The Ising ferromagnet in a field on a three-dimensional net with coordination 6 and 7, from its Lee–Yang zeros

The infinite net has sites A, B and C in each cell (r₁,r₂,r₃). The bonds are A–B, A–B(0,1,0), A–B(0,0,−1), A–C, A–C(0,−1,0), A–C(0,0,−1), A–C(0,−1,−1), B–C(−1,0,0), B–C(−1,−1,0), B–C(−1,0,−1) and their translates, where a bare letter means cell 0. Relative to all spins up, each bond of unlike spins has weight u = e^(−2βJ) = 2/3, and each down spin z = e^(−2βh) = 1/2. Bound p = lim (ln Z)/N per site.

Bounds are rounded outwards (lower ones down, upper ones up), and the table's gaps come from the printed numbers.

By Lee and Yang all zeros lie at z = e^(iθ), so p is the mean of g(x) = ½ ln(1/4 + (1/2)x) over x = 2 − 2cos θ in [0, 4], and g's derivatives alternate in sign. The cluster expansion p = Σ bₖzᵏ gives cₖ = ⟨cos kθ⟩ = −k bₖ, and then ⟨x⟩ = 2 − 2c₁, ⟨x²⟩ = 6 − 8c₁ + 2c₂, and so on.

A cell has one site of coordination 6 and two sites of coordination 7, ten bonds, no triangles and 14 four-rings. Expanding the density of down spins on Weitz's tree of self-avoiding walks gives, per cell of three sites:
3b₁ = u⁶ + 2u⁷, so c₁ = −448/6561
3b₂ = 6u¹¹ + (7/2)u¹² − 6u¹³ − 5u¹⁴, so c₂ ≈ −0.03226
3b₃ = 6u¹⁵ + 39u¹⁶ − 6u¹⁷ − (251/3)u¹⁸ − 20u¹⁹ + 45u²⁰ + (62/3)u²¹, so c₃ ≈ −0.01903
3b₄ = 2u¹⁸ + 12u¹⁹ + 114u²⁰ + 190u²¹ − 381u²² − 750u²³ + (1303/4)u²⁴ + 894u²⁵ + 43u²⁶ − 346u²⁷ − (209/2)u²⁸, so c₄ ≈ −0.01329
3b₅ = 10u²² + 102u²³ + 250u²⁴ + 1014u²⁵ − 55u²⁶ − 5840u²⁷ − 3841u²⁸ + 10138u²⁹ + (47426/5)u³⁰ − 6760u³¹ − 8549u³² + 756u³³ + 2700u³⁴ + (2952/5)u³⁵, so c₅ ≈ −0.009884
3b₆ = 2u²⁴ + 6u²⁵ + 106u²⁶ + 446u²⁷ + 1374u²⁸ + 2642u²⁹ + 4175u³⁰ − 18662u³¹ − (114291/2)u³² + 23266u³³ + 156861u³⁴ + 29680u³⁵ − (1136657/6)u³⁶ − 91696u³⁷ + 103460u³⁸ + 75594u³⁹ − (31621/2)u⁴⁰ − 21276u⁴¹ − (10739/3)u⁴², so c₆ ≈ −0.007767

For k = 0, 1, …, the moments mₖ = ⟨xᵏ⟩ begin 1, 14018/6561, then about 6.48174, 21.6994, 76.1191, 274.404. The means of (4 − x)xᵏ begin 12226/6561, then about 2.06451, 4.22753, 10.6786, 30.0729. These means, and the rules and series below, use the unrounded cₖ.

A Gauss, Radau or Lobatto rule replaces the spectrum by a few weighted nodes with the same moments up to order K, fixing none, one or both ends of x's range as nodes. The others are the roots of a polynomial that is orthogonal under the weight which vanishes at those ends. The rule integrates a Hermite interpolant of g, whose remainder has one sign, so rules with a node at 0 give lower bounds and the others upper bounds.
K = 1: Lobatto gives 0.4659 g(0) + 0.5341 g(4) ≈ −0.3229 + 0.2166, so p ≥ −0.107.
   Gauss gives g(2.137), so p ≤ 0.139.
K = 2: Radau gives 0.2957 g(0) + 0.7043 g(3.034) ≈ −0.205 + 0.200, so p ≥ −0.005.
   Radau gives 0.6443 g(1.108) + 0.3557 g(4) ≈ −0.070 + 0.144, so p ≤ 0.074.
K = 3: Lobatto gives 0.2138 g(0) + 0.51642 g(2.0477) + 0.2698 g(4) ≈ −0.148 + 0.062 + 0.109, so p ≥ 0.023.
   Gauss, from the roots of x² − 4.0957x + 2.2690, gives 0.4680 g(0.6605) + 0.5320 g(3.435) ≈ −0.127 + 0.180, so p ≤ 0.053.
K = 4: Radau, from the roots of x² − 5.0545x + 5.1776, gives 0.16613 g(0) + 0.4037 g(1.428) + 0.4302 g(3.627) ≈ −0.1152 − 0.0074 + 0.1558, so p ≥ 0.033.
   Radau, from the roots of x² − 3.08978x + 1.15452, gives 0.3642 g(0.4349) + 0.4200 g(2.655) + 0.2158 g(4) ≈ −0.138 + 0.096 + 0.087, so p ≤ 0.045.

Gaps are relative to the last row's midpoint, p ≈ 0.0393.
K | p ≥ | p ≤ | gap/p
5 | 0.0367 | 0.0416 | 12%
6 | 0.0382 | 0.0403 | 5.3%
7 | 0.03881 | 0.03971 | 2.3%
These rules and 7 exact moments took 2 s. Up to K = 2 the lower rules don't beat the trivial p ≥ 0. The cluster expansion begins with about 0.03414 + 0.004032 + 0.0007929 + 0.0002076 ≈ 0.03917. Over a range of z, until the bounds grow wide, K = 7 gives:
z | p ≥ | p ≤
1/10 | 0.006996 | 0.006997
1/4 | 0.018191 | 0.018195
1/2 | 0.03881 | 0.03971

The magnetization is M = ⟨(3/4)/(1/4 + (1/2)x)⟩. That function's derivatives have the opposite signs, so the K = 7 rules swap sides and give 0.901 ≤ M ≤ 0.916. Using only |cₖ| ≤ 1 beyond order 7 would leave a gap of 0.0018 in p, 2.0 times the one in the row K = 7.